Relaxation rate of a facilitated spin chain

In equilibrium the sites of an infinite chain independently hold 0 or 1, with probabilities 1/3 and 2/3. Site i is redrawn at rate 1 if at least one of the sets {i − 1}, {i + 1}, {i + 2} and {i + 3} holds only 1's, and is frozen otherwise. Bound the generator's gap Δ.

All bounds are rounded outwards (lower ones down, upper ones up). The percentage width comes from the printed bounds.

Minus the generator is H = Σhᵢ, where hᵢ = g(1 − average over site i), and the rate g depends on the context, which is written with a dot for that site. A site with 111 on its right is always mobile, so that string can spread to free any site, and only constants are invariant.

On 2 free sites (in parentheses) between fixed ones, the nonzero blocks of H are
0(00,01,10,11)001 (and 1 more with this spectrum): [[2,−2,0,0], [−1,3,0,−2], [0,0,2,−2], [0,−1,−1,2]]/3, characteristic polynomial x(x − 1)(3x² − 6x + 2), eigenvalues 0, (3 − √3)/3, 1, (3 + √3)/3
0(00,01,10,11)010 (and 12 more with this spectrum): [[4,−2,−2,0], [−1,3,0,−2], [−1,0,3,−2], [0,−1,−1,2]]/3, eigenvalues 0, 1 (×2), 2
0(01,10,11)000: [[2,0,−2], [0,2,−2], [−1,−1,2]]/3, eigenvalues 0, 2/3, 4/3

On 3 free sites, the slowest blocks of H are
0(001,010,011,100,101,110,111)000: [[4,0,−2,0,−2,0,0], [0,4,−2,0,0,−2,0], [−1,−1,4,0,0,0,−2], [0,0,0,2,0,−2,0], [−1,0,0,0,3,0,−2], [0,−1,0,−1,0,4,−2], [0,0,−1,0,−1,−1,3]]/3, characteristic polynomial x(9x² − 24x + 14)(81x⁴ − 432x³ + 783x² − 564x + 130), eigenvalues 0, 0.437, (4 − √2)/3, 1.07, 1.43, …
1(000,001,010,011,100,101,110,111)000: [[2,0,0,0,−2,0,0,0], [0,4,0,−2,0,−2,0,0], [0,0,4,−2,0,0,−2,0], [0,−1,−1,4,0,0,0,−2], [−1,0,0,0,3,0,−2,0], [0,−1,0,0,0,3,0,−2], [0,0,−1,0,−1,0,4,−2], [0,0,0,−1,0,−1,−1,3]]/3, characteristic polynomial x(x − 1)(81x⁶ − 648x⁵ + 2043x⁴ − 3216x³ + 2622x² − 1020x + 140), eigenvalues 0, 0.286, 0.742, 1, 1.23, …

Upper bounds. A test function Σₓe^(ikx)uₓ gives Δ ≤ f/S, its Dirichlet form over its variance, per site. Below, [w] is 1 where the string w occurs and 0 elsewhere. For u = [0] at k = 0, f sums probability × rate × |change|² over one direction of each move that contributes: (1→0)01 4/27 × 1/3 × 1; (1→0)1 4/9 × 1/3 × 1; 0(1→0)001 4/243 × 1/3 × 1; 1(1→0)00 4/81 × 1/3 × 1. S is the Fourier sum of the covariances at all distances, and both come from unrounded values. The best few distinct bounds from each length of string, with k the best multiple of π/2 or π/3 for each u:
u | mean | covariance at distance 0, 1, … | k | S | f | Δ ≤
[0] | 1/3 | 2/9 | 0 | 2/9 | 160/729 | 80/81
[01] | 2/9 | 14/81, −4/81 | π | 22/81 | 232/729 | 116/99
[11] | 4/9 | 20/81, 8/81 | 0 | 4/9 | 40/81 | 10/9
[101] | 4/27 | 92/729, −16/729, 8/729 | π | 140/729 | 476/2187 | 17/15
[111] | 8/27 | 152/729, 80/729, 32/729 | 0 | 376/729 | 472/729 | 59/47
[1111] | 16/81 | 1040/6561, 608/6561, 320/6561, 128/6561 | 0 | 3152/6561 | 4480/6561 | 280/197
[00000] | 1/243 | 242/59049, 80/59049, 26/59049, 8/59049, … | 0 | 158/19683 | 236/19683 | 118/79
[000000] | 1/729 | 0.00137, 0.000455, 80/531441, 26/531441, … | 0 | 1444/531441 | 236/59049 | 531/361
Optimizing u on 2, 3, 7, 9 sites (2, 4, 64, 256 parameters, 0.5 s) gives Δ ≤ 0.987, 0.985, 0.948, 0.940 at k = 0.

Lower bounds. Let εₘ be the least nonzero level of m consecutive terms with the worst fixed boundary. Terms more than 3 apart commute, so their products are ≥ 0, and ‖h‖ ≤ 1. Squaring the block and adding its translates, as Knabe did, then gives Δ ≥ (mεₘ − 3²)/(m − 3), which no length below makes positive. More flexibly, a semidefinite program makes Σᵢⱼhᵢhⱼ/(m − |i − j|) − γΣhᵢ/m + Y⊗1 − 1⊗Y ≥ 0 on the block, where Y acts on the excited states of m − 1 terms, within each class of strings that they connect. Over all translates Y cancels and only distant products are missing, so H² ≥ γH and Δ ≥ γ.
m | largest matrix | εₘ ≥ | that boundary | unknowns in Y | γ | seconds
4 | 16 | 0.2237 | 1…000 | 441 | 0.110 | 0.2
5 | 32 | 0.1902 | 1…000 | 1905 | 0.110 | 2
6 | 64 | 0.1699 | 1…000 | 7905 | 0.110 | 91
7 | 128 | 0.1566 | 1…000 | – | not run | 0.09
8 | 256 | 0.1474 | 1…000 | – | not run | 0.7

What mattered at m = 5. Each version of that inequality is limited by a worst block state (uncertified), whose products at distance 0, 1, … add up to about the best γ, in units of its energy. With Y = 0 it has 10, 28, 31, 23, 8% of its energy on successive terms, whereas Y forces equal shares.
version | % of its energy in the leading contexts | products by distance | γ
Y = 0 | 1·000: 95, 1·100: 4, 0·100: 1, the rest: <1 | 1.0000, −1.0488, 0.0505, 0.0024, 0.0001 | 0.00420
no products beyond distance 3 | 1·000: 95, 1·100: 4, 0·100: 1, the rest: <1 | 1.000, −0.938, 0.046, 0.003 | 0.110
full | 1·000: 95, 1·100: 4, 0·100: 1, the rest: <1 | 1.000, −0.938, 0.046, 0.003, 0.0002 | 0.110

So 0.110 ≤ Δ ≤ 0.940, a width of 88% of the upper bound.